Band minimum with Rashba spin–orbit coupling and a Zeeman term, in a hexagonal lattice with plane group p31m

A spin-½ particle in the infinite plane has H = p² + 0.6 p₁σy − 0.6 p₂σx + 0.05 σz + V, where p₁ and p₂ are the components of −i∇ along ∇x and across it (on the side of ∇y), and

V = −0.3 C₁ − 0.2 C₂ − 0.1 C₃
C₁ = cos x + cos y + cos(x − y)
C₂ = sin(2x − y) − sin(x − 2y) − sin(x + y)
C₃ = sin(3x − 2y) + sin(3x − y) − sin(2x − 3y) − sin(2x + y) − sin(x − 3y) − sin(x + 2y)

The coordinates are the phases bᵢ·r of the cell's reciprocal basis, so ∇² = ∂x² + ∂x∂y + ∂y², with energies in units of ħ²b₁²/2m. Reciprocal vectors G = (h, j) have integer entries, and |G|² = h² + hj + j². Bound its least energy E₁ over all Bloch vectors.

Bounds are rounded outwards (lower ones down, upper ones up), and squared distances are rounded up. Percentages come from the printed numbers.

Term by term V ≥ −(0.3×3 + 0.2×3 + 0.1×6) = −2.1, and subdividing the cell proves V ≥ v = −1.18. First bound E₀, the least energy of p² + V, whose eigenfunction is positive and so fully symmetric.

function | t = p² | mean square
f₁ = 1 | 0 | 1
f₂ = cos x + cos y + cos(x − y) | 1 | 3/2
f₃ = cos(2x − y) + cos(x − 2y) + cos(x + y) | 3 | 3/2
f₄ = sin(2x − y) − sin(x − 2y) − sin(x + y) | 3 | 3/2
f₅ = cos 2x + cos 2y + cos(2x − 2y) | 4 | 3/2
f₆ = sin(3x − 2y) + sin(3x − y) − sin(2x − 3y) − sin(2x + y) − sin(x − 3y) − sin(x + 2y) | 7 | 3
f₇ = sin(4x − 2y) − sin(2x − 4y) − sin(2x + 2y) | 12 | 3/2
f₈ = sin(4x − 3y) + sin(4x − y) − sin(3x − 4y) − sin(3x + y) − sin(x − 4y) − sin(x + 3y) | 13 | 3

C₁f₁ = f₂
C₂f₁ = f₄
C₃f₁ = f₆
Vf₁ = −0.3 f₂ − 0.2 f₄ − 0.1 f₆
C₁f₂ = (3/2) f₁ + f₂ + f₃ + (1/2) f₅
C₂f₂ = (1/2) f₆
C₃f₂ = f₄ + (1/2) f₆ + f₇ + (1/2) f₈
Vf₂ = −0.45 f₁ − 0.3 f₂ − 0.3 f₃ − 0.1 f₄ − 0.15 f₅ − 0.15 f₆ − 0.1 f₇ − 0.05 f₈

Orthogonal to f₁ and f₂, p² + V ≥ t + v ≥ 3 − 1.18 = 1.82. So E = −0.211 is a lower bound if the Schur complement of p² + V − E on f₁ and f₂ is nonnegative. Each other function lowers that by at most the product of its couplings over t + v − E, which leaves [[a, b], [b, c]], with
a = 0.211 − 0.06/2.031 − 0.03/6.031 ≥ 0.1764
c = 1.3665 − 0.15/2.031 − 0.03375/3.031 − 0.0675/6.031 − 0.015/11.031 − 0.0075/12.031 ≥ 1.2683
|b| = |−0.45 − 0.03/2.031 − 0.045/6.031| ≤ 0.4723
As a > 0 and ac ≥ b², E₀ ≥ −0.211. From above, f₁ + u f₂ has energy (−0.9 u + 1.05 u²)/(1 + 1.5 u²), and u = 0.35 gives E₀ ≤ −0.157. More functions give −0.1935 ≤ E₀ ≤ −0.1934.

Without V the least energy is min [p² − √(0.36 p² + 0.0025)] = −349/3600, so E₁ ≥ −1.277. Multiplying the minimizing spinor plane wave by that eigenfunction gives E₁ ≤ E₀ − 349/3600 ≤ −0.290. Completing squares, H = (p₁ + 0.3σy)² + (p₂ − 0.3σx)² − 0.18 + 0.05σz + V. A gauge field, even a matrix one, can't bring the kinetic energy below that of the spinor's modulus, so this diamagnetic inequality gives E₁ ≥ E₀ − 0.18 − 0.05 ≥ −0.424. Or give a share s of p² to the spin terms and the rest to V, and add the two parts' least energies. These rows include the best of s = 0.1, 0.2, …, 0.9:

s | spin part ≥ | lattice part ≥ | E₁ ≥
0.2 | −0.452 | −0.242 | −0.694
0.4 | −0.228 | −0.312 | −0.540
0.6 | −0.155 | −0.415 | −0.570

V's symmetries, with the spin turned to match and time reversed for each reflection, leave 1/6 of the zone, a quadrilateral with corners Γ = (0, 0), M = (1/2, 0), M′ = (0, 1/2) and K = (1/3, 1/3). Keep 146 spinor waves, and use H ≥ p² − 0.6 |p| − 1.23 on the rest, with |p| ≥ |G| − max |k|, in a Schur complement at energy 0.4, to get a lower matrix. Cut the domain into cells, and let μ be the lower matrix's least eigenvalue at k, which is at most the lowest band there. For any point c, μ − |k − c|² is concave in k, so its least value at the corners bounds the whole cell. With rounded entries, eight triangles give E₁ ≥ −0.357:

corners | μ there | c | squared distance to c | least difference
Γ, (0, 1/4), (1/6, 1/6) | −0.319, −0.335, −0.336 | (0.09, 0.11) | 0.031, 0.016, 0.014 | −0.351
Γ, (1/4, 0), (1/6, 1/6) | −0.319, −0.335, −0.336 | (0.11, 0.09) | 0.031, 0.016, 0.014 | −0.351
(0, 1/4), M′, (1/6, 1/6) | −0.335, −0.332, −0.336 | (0.09, 0.33) | 0.022, 0.022, 0.021 | −0.357
(1/12, 1/3), M′, K | −0.336, −0.332, −0.332 | (0.17, 0.4) | 0.018, 0.022, 0.021 | −0.354
(1/6, 1/6), (1/12, 1/3), K | −0.336, −0.336, −0.332 | (0.24, 0.25) | 0.019, 0.019, 0.024 | −0.356
(1/6, 1/6), (1/3, 1/12), K | −0.336, −0.336, −0.332 | (0.25, 0.24) | 0.019, 0.019, 0.024 | −0.356
(1/4, 0), M, (1/6, 1/6) | −0.335, −0.332, −0.336 | (0.33, 0.09) | 0.022, 0.022, 0.021 | −0.357
(1/3, 1/12), M, K | −0.336, −0.332, −0.332 | (0.4, 0.17) | 0.018, 0.022, 0.021 | −0.354

Ritz's value at about (0.188, 0.195), found by the bisection below, gives E₁ ≤ −0.336468. The slack is the distance to the best upper bound, as a share of E₀ − E₁ ≈ 0.143. Now bisect the worst cell repeatedly, each half keeping its parent's bound if that is better. Here the corner values and distances aren't rounded.

method | E₁ ≥ | slack | time
diamagnetic | −0.424 | 61% | –
sharing, s = 0.4 | −0.540 | 142% | –
two triangles | −0.409 | 51% | 45 ms
eight triangles | −0.355 | 13% | 0.2 s
30 triangles | −0.3406 | 2.9% | 0.97 s
120 triangles | −0.33694 | 0.33% | 4.0 s
500 triangles | −0.336478 | 0.0070% | 16 s

So −0.336478 ≤ E₁ ≤ −0.336468. At Γ the band is at least −0.319, so the minimum isn't there. The spin terms gain between 1.47 and 1.48 times what they do without V. At other couplings:

spin–orbit terms times | E₀ − E₁ | without V | a near-best k
0.5 | [0.065, 0.066] | 0.050 | (0, 0)
1 | [0.142, 0.144] | 0.097 | (0.19, 0.20)
1.5 | [0.310, 0.311] | 0.206 | (0.33, 0.33)